Exact dimer ground states of a spin-(3/2, 3/2, 1) chain with one dimer and a lone spin per cell

Each cell n ∈ ℤ has spins aₙ, bₙ and cₙ of lengths 3/2, 3/2 and 1 (ħ = 1), in that order. With Tₙ = aₙ + bₙ,

H = D + λV, D = Σₙ 0.5 Tₙ², V = Σₙ [cₙ·Tₙ₊₁ + cₙ·Tₙ + aₙ₊₁·Tₙ].

Singlets on these dimers have energy 0. Bracket the range −λ₋ ≤ λ ≤ λ₊ in which no state is lower.

Bounds are rounded outwards (lower ones down, upper ones up), but values after ≈ are rounded to the nearest. Percentages come from the printed bounds.

If C is a spin, or a sum of spins, outside a dimer of total spin T, and has length at most ℓ, then −r T²/2 ≤ C·T ≤ ℓ T²/2, with r = 1 for ℓ = ½ and ℓ + 1 otherwise, the triplet being the worst case. H ≥ 0 as long as each dimer's term in D pays for its terms in λV.

For λ > 0, the terms of V, grouped by dimer, obey (cₙ₋₁ + cₙ + aₙ₊₁)·Tₙ ≥ −(9/2) Tₙ²/2, so λ₊ ≥ 2/9.

Any state with ⟨λV⟩ < 0 wins once |λ| > ⟨D⟩/|⟨V⟩|. Trial states that gained little or nothing are left out. As a product state that repeats every two cells, couple a₁ + c₁ (spin 5/2) with b₁ to total spin 1, pointing up, so that ⟨a₁·b₁⟩ = −63/20, ⟨b₁·c₁⟩ = −21/10, ⟨aᶻ₁⟩ = 21/20, ⟨cᶻ₁⟩ = 7/10 and ⟨bᶻ₁⟩ = −3/4; likewise a₂ + c₂ with b₂, pointing down. Per cell this has ⟨D⟩ = 3/5 and ⟨V⟩ = −9/8, so λ₊ ≤ 8/15 ≈ 0.5333. The best state of a finite run, with singlets and unpolarized lone spins elsewhere, gives λ₊ ≤ 1/2 on a₁b₁c₁ (total spin 0), 1/3 on c₁…c₂ (1), 0.2779 on c₁…b₃ (1) and 0.2740 on c₁…c₃ (1). Matrix-product states of bond dimension χ give λ₊ ≤ 0.4083/1.5019 ≤ 0.2719 (χ = 8), 0.4364/1.6291 ≤ 0.2679 (χ = 16) and 0.4218/1.5798 ≤ 0.267 (χ = 32). Sharing each term among its copies in a cluster, equally or optimally, gives these lower bounds on λ₊:

best cluster tried of each length | equal shares | optimized | short of 0.267 by | time
c₁…a₃ | 0.222 | 0.222 | 17% | 0.05 s
a₁…c₂ | 0.215 | 0.227 | 15% | 0.2 s
a₁…a₃ | 0.168 | 0.240 | 10% | 4 s

So 0.24 ≤ λ₊ ≤ 0.267. The lower bound comes from the row a₁…a₃, and the upper from the state with χ = 32, by separate certificates that are not printed.

For λ < 0, the terms of −V, grouped by dimer, obey −(cₙ₋₁ + cₙ + aₙ₊₁)·Tₙ ≥ −(7/2) Tₙ²/2, so λ₋ ≥ 2/7. H is also the sum of the translates of

(1/3) T₁² + (1/6) T₂² + λ[c₁·T₂ + c₁·T₁ + a₂·T₁],

which on a₁…b₂ first turns negative at |λ| = 0.3259 for total spin 2, 0.3309 for 3, 0.3936 for 4 and 0.4556 for 5 (and no sooner for any other), so λ₋ ≥ 0.325.

As a product state that repeats every cell, point a₁, b₁, c₁ up. Per cell this has ⟨D⟩ = 6 and ⟨V⟩ = 21/2, so λ₋ ≤ 4/7 ≈ 0.5714. Finite runs give λ₋ ≤ 1/2 on c₁…c₂ (total spin 3), 0.3796 on c₁…b₃ (3) and 0.3633 on c₁…c₃ (4). Matrix-product states give λ₋ ≤ 1.1628/3.2374 ≤ 0.3592 (χ = 4), 0.8010/2.3200 ≤ 0.3453 (χ = 8) and 0.6610/1.9419 ≤ 0.3404 (χ = 16). The shares printed above for a₁…b₂ are rounded, so its optimized bound below is higher. Clusters give these lower bounds on λ₋:

best cluster tried of each length | equal shares | optimized | short of 0.3404 by | time
a₁…b₂ | 0.273 | 0.327 | 3.9% | 0.07 s
a₁…c₂ | 0.311 | 0.327 | 3.9% | 0.3 s
a₁…a₃ | 0.222 | 0.327 | 3.9% | 4 s

So 0.327 ≤ λ₋ ≤ 0.3404. The lower bound comes from the row a₁…b₂, and the upper from the state with χ = 16, by separate certificates that are not printed.